Local energies of the spin-½ Heisenberg chain

Each site n ∈ ℤ has a spin Sₙ of length ½ (ħ = 1), and

H = Σₙ Sₙ·Sₙ₊₁.

Bound the ground-state energy per site, e, by Barta's inequality with Jastrow functions.

Bounds are rounded outwards (lower ones down, upper ones and ⟨H⟩ up), but a fraction's decimal after ≈ is rounded to the nearest. Gaps come from the printed bounds.

Turning S₁, S₃, … by π about z leaves no positive off-diagonal element. The ground state is then nonnegative, so for any ψ > 0, e is an average of the local energy Hψ/ψ per site over configurations, and at least its minimum.

For ψ = 1 the local energy is 0.25 on the repeated pattern ↑, −0.75 on ↑↓, −5/12 on ↑↑↓ and −0.25 on ↑↑↑↓, and a search of all patterns finds nothing lower than −0.75.

For ψ = Πₙ u^(2 SᶻₙSᶻₙ₊₁), lowering Sᶻₙ and raising Sᶻₙ₊₁ multiplies ψ by u^(−2Sᶻₙ₋₁ + 2Sᶻₙ₊₂) (with the values before the move).

pattern | local energy | at u = 5/7
↑ | 0.25 | 0.2500
↑↓ | −0.25 − 0.5u² | −0.5051
↑↑↓ | −5/12 | −0.4167
↑↑↑↓ | −0.25 | −0.2500
↑↑↓↓ | −0.25u⁻² | −0.4900

Each piece of the local energy depends on at most four consecutive spins, so a configuration is a path through overlapping words, and the lowest is a cycle. The table shows a few, including the lowest from a search of them all, the pattern ↑↓, so e ≥ −99/196 ≈ −0.5051.

For ψ = Πₙ u^(2 SᶻₙSᶻₙ₊₁) v^(2 SᶻₙSᶻₙ₊₂) w^(2 SᶻₙSᶻₙ₊₃), lowering Sᶻₙ and raising Sᶻₙ₊₁ multiplies ψ by u^(−2Sᶻₙ₋₁ + 2Sᶻₙ₊₂) v^(−2Sᶻₙ₋₂ + 2Sᶻₙ₋₁ − 2Sᶻₙ₊₂ + 2Sᶻₙ₊₃) w^(−2Sᶻₙ₋₃ + 2Sᶻₙ₋₂ − 2Sᶻₙ₊₃ + 2Sᶻₙ₊₄).

pattern | local energy | at u = 1/2, v = 19/23, w = 18/19
↑ | 0.25 | 0.2500
↑↓ | −0.25 − 0.5u²v⁻⁴w⁴ | −0.4662
↑↑↓ | −1/12 − (1/3)v²w⁻⁴ | −0.3657
↑↑↑↓ | −0.25w² | −0.2244
↑↑↓↓ | −0.25u⁻²v⁴ | −0.4657
↑↑↑↓↓↓ | 1/12 − (1/6)u⁻²w⁴ | −0.4537
↑↑↓↑↓↓ | −0.25 − (1/12)(u⁻²v⁴w⁻⁴ + u²w⁻⁴) | −0.4686

With words of eight spins, the search finds no cycle below the pattern ↑↑↓↑↓↓, so e ≥ −0.4686.

A matrix-product state of bond dimension 32 gives e ≤ −0.4431. Each row below optimizes one factor for every product of z components of its type and of even degree. The factors printed above were simplified, so a row of the same type can do better. A gap is the distance to −0.4431 as a fraction of |e| ≈ 0.4431.

products | factors | e ≥ | gap | some lowest patterns | ⟨H⟩ in ψ | time
pairs, distance ≤ 1 | 1 | −0.50001 | 13% | ↑↓, ↑↑↓↓ | −0.379 | 0.01 s
pairs, distance ≤ 2 | 2 | −0.50001 | 13% | ↑↓, ↑↑↓, ↑↑↓↓ | −0.305 | 0.01 s
pairs, distance ≤ 3 | 3 | −0.468 | 5.6% | ↑↓, ↑↑↓↓, ↑↑↑↓↓↓ | −0.421 | 0.01 s
pairs, distance ≤ 4 | 4 | −0.468 | 5.6% | ↑↓, ↑↑↑↓↓, ↑↑↑↓↓↓ | −0.415 | 0.01 s
pairs, distance ≤ 5 | 5 | −0.461 | 4.0% | ↑↓, ↑↑↓↓, ↑↑↓↓↑↓ | −0.428 | 0.03 s
pairs, distance ≤ 6 | 6 | −0.461 | 4.0% | ↑↓, ↑↑↓↓, ↑↑↓↓↑↓ | not computed | 0.08 s
degree ≤ 4, distance ≤ 5 | 15 | −0.457 | 3.1% | ↑↓, ↑↑↓↓, ↑↑↓↑↓↓ | 0.019 | 0.1 s
degree ≤ 4, distance ≤ 6 | 26 | −0.457 | 3.1% | ↑↓, ↑↑↓, ↑↑↓↓ | not computed | 0.7 s

So local energies and that state give −0.457 ≤ e ≤ −0.4431. The lower bound comes from the optimized factors of the row “degree ≤ 4, distance ≤ 6”, by a separate certificate that is not printed. For comparison, locally translation-invariant density matrices on nine spins give e ≥ −0.4516 (0.4 s), a gap of 0.0085, which is 1.6 times narrower than the 0.0139 of local energies. Altogether, with those density matrices, −0.4516 ≤ e ≤ −0.4431.